Casimir bounds for spins 1 on a triangulated polyhedron with 10 vertices

All 10 sites have spin s = 1. H = Σ J Sᵢ·Sⱼ over 24 bonds:
J = 2 on 3–6, 3–7, 5–6, 5–8, 7–10, 8–10
J = 1 on 2–3, 2–7, 2–10, 3–4, 4–5, 4–6, 5–9, 6–7, 6–8, 7–8, 8–9, 9–10
J = −1 on 1–2, 1–4, 1–9, 2–4, 2–9, 4–9
Bound E₀, the lowest of its 59,049 energies, by splitting H into solvable pieces.

Bounds are rounded outwards (lower ones down, upper ones up). Gaps, the slack and its shares come from the printed numbers.

If H is a sum of pieces, E₀ is at least the sum of their lowest eigenvalues. S(A) sums the spins on the sites A, so S(A)² = Σ s(s+1) + 2Σ Sᵢ·Sⱼ. Two such spins of sizes a and b, coupled to c (written a ⊗ b → c), have S(A)·S(B) = [c(c+1) − a(a+1) − b(b+1)]/2. Images are under the 6 symmetries generated by (3 10)(4 9)(6 8) and (2 4)(5 10)(6 7).

Minimizing each bond, E₀ ≥ −6×1×1 − 12×1×(1 + 1) − 6×2×1×(1 + 1) = −54. That would need S₆·S(3,4,5,7,8) = −5×2 = −10, below its minimum −6.

A star is a site with some of its neighbours. A linear program shares the couplings among stars:
  S₃·S(2,4,6,7) ≥ −1×(4 + 1) = −5; likewise S₅·S(4,6,8,9) and S₁₀·S(2,7,8,9)
  0.5 S₆·S(3,4,5,7) ≥ −0.5×1×(4 + 1) = −2.5 [6 images]
  −S₁·S₂ ≥ −1×1 = −1; likewise S₁·S₄ and S₁·S₉
  −S₂·S₄ ≥ −1×1 = −1; likewise S₂·S₉ and S₄·S₉
Pairs in several pieces get their full J: 2×0.5 = 1 on 2–7, 6–7; 1 + 2×0.5 = 2 on 3–6 (and pairs equivalent by symmetry). So E₀ ≥ −3×5 − 6×2.5 − 3×1 − 3×1 = −36. No weights do better: ⟨Sᵢ·Sⱼ⟩ = 1 on 1–2, 1–4, 1–9, 2–4, 2–9, 4–9; −1 on 2–3, 2–7, 2–10, 3–4, 4–5, 4–6, 5–9, 6–7, 6–8, 7–8, 8–9, 9–10; −1.5 on 3–6, 3–7, 5–6, 5–8, 7–10, 8–10 obeys all such inequalities at this energy. But it makes S(3,6,7)² = 6 + 2×(−2×1.5 − 1) = −2, below its minimum 0.

Adding triangles and tetrahedra:
  0.5 S₃·S(2,4,6,7) ≥ −0.5×1×(4 + 1) = −2.5; likewise S₅·S(4,6,8,9) and S₁₀·S(2,7,8,9)
  0.25 S(2,3,7)² ≥ 0; likewise S(2,7,10)², S(3,4,6)², S(4,5,6)², S(5,8,9)² and S(8,9,10)²
  0.5 S(3,6,7)² ≥ 0; likewise S(5,6,8)² and S(7,8,10)²
  −S₁·S₂ ≥ −1×1 = −1; likewise S₁·S₄ and S₁·S₉
  −S₂·S₄ ≥ −1×1 = −1; likewise S₂·S₉ and S₄·S₉
Pairs in several pieces get their full J: 2×0.5 = 1 on 2–3, 2–7; 1 + 2×0.5 = 2 on 3–6 (and pairs equivalent by symmetry). Subtract the squares' s(s+1) terms, 9×2 = 18. So E₀ ≥ −3×2.5 − 3×1 − 3×1 − 18 = −31.5. Bicliques such as S(2,4)·S(1,3,9) gain nothing.

S(A)², S(B)² and S(A)·S(B) commute, so mixed pieces are solvable too, bonded or not:
  (1/3) S(3,5,6)·S(2,4,7,8,9) + (1/2) S(3,5,6)² + (1/30) S(2,4,7,8,9)² is least at 2 ⊗ 5 → 3: (1/3)×(−12) + (1/2)×6 + (1/30)×30 = 0 [3 images]
  −(2/3) S₂·S(4,5,6,8,9) + (1/9) S(4,5,6,8,9)² is least at 1 ⊗ 3 → 4: −(2/3)×3 + (1/9)×12 = −2/3 [3 images]
  −(1/15) S₂·S(4,6,8,9) + (1/120) S(4,6,8,9)² is least at 1 ⊗ 4 → 5: −(1/15)×4 + (1/120)×20 = −1/10 [3 images]
  (1/9) S₃·S(2,4,6,7) + (1/72) S(2,4,6,7)² is least at 1 ⊗ 4 → 3: (1/9)×(−5) + (1/72)×20 = −5/18 [3 images]
  −(2/3) S₃·S(5,8,10) + (1/6) S(5,8,10)² is least at 1 ⊗ 2 → 3: −(2/3)×2 + (1/6)×6 = −1/3 [3 images]
  −S₁·S₂ ≥ −1×1 = −1; likewise S₁·S₄ and S₁·S₉
Pairs in several pieces get their full J: 2×1/3 + 2/9 + 1/9 = 1 on 2–3; 2/9 + 3×1/15 + 1/36 + 1/60 − 2×1/15 − 2×2/3 = −1 on 2–4; 2×1/3 − 2/3 = 0 on 2–5, 3–8; 1/3 + 2/9 + 2×1/15 + 1/36 + 1/60 − 1/15 − 2/3 = 0 on 2–6; 1/3 + 2×2/9 + 2×1/15 + 2×1/36 + 2×1/60 = 1 on 2–7; 1 + 1/3 − 2×2/3 = 0 on 3–5; 1 + 2×1/3 + 2/9 + 1/9 = 2 on 3–6; 2×1/3 + 2/9 + 1/15 + 1/36 + 1/60 = 1 on 6–7 (and pairs equivalent by symmetry). Subtract the squares' s(s+1) terms, (253/30)×2 = 253/15. So E₀ ≥ −3×2/3 − 3×1/10 − 3×5/18 − 3×1/3 − 3×1 − 253/15 = −24.

Any state's mean energy bounds E₀ from above. A collinear state with 3, 5, 10 down frustrates 2–7, 4–6, 6–7, 6–8, 7–8, 8–9 and gives −6×2 − 12×1 + 6×1 = −18. In a coupled state Sᵢ acts as gᵢS(A) (projection theorem), with g = 1 at first. Joining A to B adds the energy K times the product S(A)·S(B), where K = Σ J gᵢgⱼ over the bonds between them:
  Align S(3,10) to 2: g = 1/2.
  Align S(4,6,8,9) to 4: g = 1/4, inner bonds 3×1×1 − 1×1 = 2.
  S(4,6,8,9) with S₅, 4 ⊗ 1 → 3: product (12 − 20 − 2)/2 = −5, K = 2×1×(1/4) + 2×2×(1/4) = 1.5, energy −7.5; g scales by (20 − 5)/12 = 5/4 and −1/4.
  S₂ with S(4,5,6,8,9), 1 ⊗ 3 → 4: product (20 − 2 − 12)/2 = 3, K = −2×1×(5/16) = −0.625, energy −1.875; g scales by (2 + 3)/20 = 1/4 and 3/4.
  S(3,10) with S₇, 2 ⊗ 1 → 1: product (2 − 6 − 2)/2 = −3, K = 2×2×(1/2) = 2, energy −6; g scales by (6 − 3)/2 = 3/2 and −1/2.
  S(2,4,5,6,8,9) with S(3,7,10), 4 ⊗ 1 → 3: product (12 − 20 − 2)/2 = −5, K = 2×1×(1/4)×(3/4) + 1×(−1/2)×(1/4) + 2×1×(15/64)×(3/4) + 2×2×(15/64)×(3/4) + 2×1×(−1/2)×(15/64) = 137/128, energy −685/128; g scales by (20 − 5)/12 = 5/4 and −1/4.
  S₁ with S(2…10), 1 ⊗ 3 → 4: product (20 − 2 − 12)/2 = 3, K = −1×(5/16) − 2×1×(75/256) = −115/128, energy −345/128.
So E₀ ≤ 2 − 7.5 − 1.875 − 6 − 685/128 − 345/128 = −1371/64, with S = 4.

method | certified E₀ | relative gap to −22.837
24 bonds | ≥ −54.000 | 136%
+ 286 stars | ≥ −36.000 | 58%
+ 18 triangles and tetrahedra | ≥ −31.500 | 38%
+ 39 bicliques | ≥ −31.500 | 38%
18 pieces as above | ≥ −24.000 | 5.1%
SDP, ⟨O†O⟩ ≥ 0 for O linear in the spins (12 moments, <0.1 s) | ≥ −36.569 | 60%
SDP, O quadratic (216 moments, 0.1 s) | ≥ −23.548 | 3.1%
collinear | ≤ −18.000 | 21%
coupled | ≤ −21.421 | 6.2%
matrix-product state (52 multiplets kept, S = 4, 1 s) | ≤ −22.837 | 0

Uncertified ⟨Sᵢ·Sⱼ⟩, averaged over images, in the matrix-product state (coupled state in brackets): 0.984 (0.898) on 1–2, −0.945 (−1.022) on 2–3, 0.992 (0.958) on 2–4, 0.865 (0.875) on 2–7, −1.350 (−1.210) on 3–6, 0.789 (0.724) on 6–7. The last split's slack, −22.837 + 24 = 1.163, divides among its pieces by how far their means in that state (from unrounded correlations) exceed their minima:
piece | mean | minimum | share with images
(1/3) S(3,5,6)·S(2,4,7,8,9) + 0.5 S(3,5,6)² + (1/30) S(2,4,7,8,9)² | 0.222 | 0 | 57%
−(2/3) S₃·S(5,8,10) + (1/6) S(5,8,10)² | −0.243 | −1/3 | 23%
−(2/3) S₂·S(4,5,6,8,9) + (1/9) S(4,5,6,8,9)² | −0.640 | −2/3 | 7%
(1/9) S₃·S(2,4,6,7) + (1/72) S(2,4,6,7)² | −0.255 | −5/18 | 6%
−S₁·S₂ | −0.984 | −1 | 4%
−(1/15) S₂·S(4,6,8,9) + (1/120) S(4,6,8,9)² | −0.090 | −0.1 | 3%